The best order of 5 unequal parallel dipoles in a quartic well

5 classical particles move on the x axis: 3 of kind A (moment q = 2, trap energy 0.5x⁴), 1 of kind B (moment q = 4, trap energy x⁴) and 1 of kind C (moment q = 9, trap energy 2.25x⁴). A pair at distance r adds qq′/r³. Find the order in the ground state, and enclose its energy E₀.

Bounds, including the cost of other orders, are rounded outwards (lower ones down, upper ones up), and the closest rival's energy down and its slack up. Percentages come from the printed bounds.

In a fixed order each pair energy is convex in x′ − x, so it lies above its tangent at trial positions, a constant force 3qq′/r⁴. The particles then decouple. With G the net force on one from the others, minimizing qx⁴/4 − Gx gives E ≥ E_trial − Σ [qx⁴/4 − Gx + ¾(G⁴/q)^(1/3)] for that whole order. Take ABACA at −2.26, −1.23, −0.24, 0.97, 2.23. For each later particle, a row gives the distance, the pair energy and the force on that particle.
A₁ | 1.03, 7.321, 21.324 | 2.02, 0.485, 0.721 | 3.23, 0.534, 0.496 | 4.49, 0.044, 0.03
B₂ | 0.99, 8.245, 24.984 | 2.2, 3.381, 4.61 | 3.46, 0.193, 0.167
A₃ | 1.21, 10.161, 25.191 | 2.47, 0.265, 0.322
C₄ | 1.26, 8.998, 21.425
particle | G | qx³ | slack
A₁ | −22.571 | −23.086 | 0.0044
B₂ | −8.437 | −7.443 | 0.026
A₃ | 0.192 | −0.028 | 0.11
C₄ | 8.872 | 8.214 | 0.0084
A₅ | 21.944 | 22.179 | 0.00093
The rows' pair energies sum to 8.384 + 11.819 + 10.426 + 8.998, and the trap adds 29.691. The minimum for ABACA is therefore in [69.16, 69.32].

trial for ABACA | lower | upper | gap/E₀
equal spacing 1.1 from −2.3, matched to the equilibrium | 33 | 73 | 58%
equilibrium rounded to 0.1 | 66.4 | 69.8 | 4.9%
equilibrium rounded to 0.01 | 69.16 | 69.32 | 0.23%
equilibrium rounded to 0.001 | 69.303 | 69.316 | 0.019%

The closest rival, AABCA, taken at −2.29, −1.43, −0.44, 0.97, 2.23, has the unbalanced forces −0.475, 1.107, −0.422, −0.209, −0.187, so it can't go below its energy less its slack, 70.239 − 0.089 = 70.15. Certifying all 10 orders (up to reflection) at their equilibria, in interval arithmetic, took 0.02 s.
rank | order | spacings | E, at least
1 | ABACA | 1.02, 0.99, 1.21, 1.26 | 69.3154
2 | AABCA | 0.86, 0.98, 1.41, 1.26 | 70.236
3 | AACBA | 0.87, 1.20, 1.41, 1.04 | 70.61
4 | ACAAB | 1.24, 1.19, 0.83, 0.97 | 72.32
5 | AACAB | 0.86, 1.19, 1.20, 1.00 | 72.58
6 | AAACB | 0.86, 0.83, 1.19, 1.39 | 73.42
7 | AABAC | 0.84, 0.95, 0.97, 1.17 | 74.77
8 | ABAAC | 1.00, 0.95, 0.81, 1.16 | 74.94
9 | AAABC | 0.84, 0.80, 0.95, 1.35 | 76.08
10 | BAAAC | 0.94, 0.79, 0.80, 1.14 | 78.76
The first equilibrium's energy is at most 69.3155. So 69.3154 ≤ E₀ ≤ 69.3155, and the ground state is ABACA. Any inequivalent order costs at least 0.92 more, about 1.3% of E₀.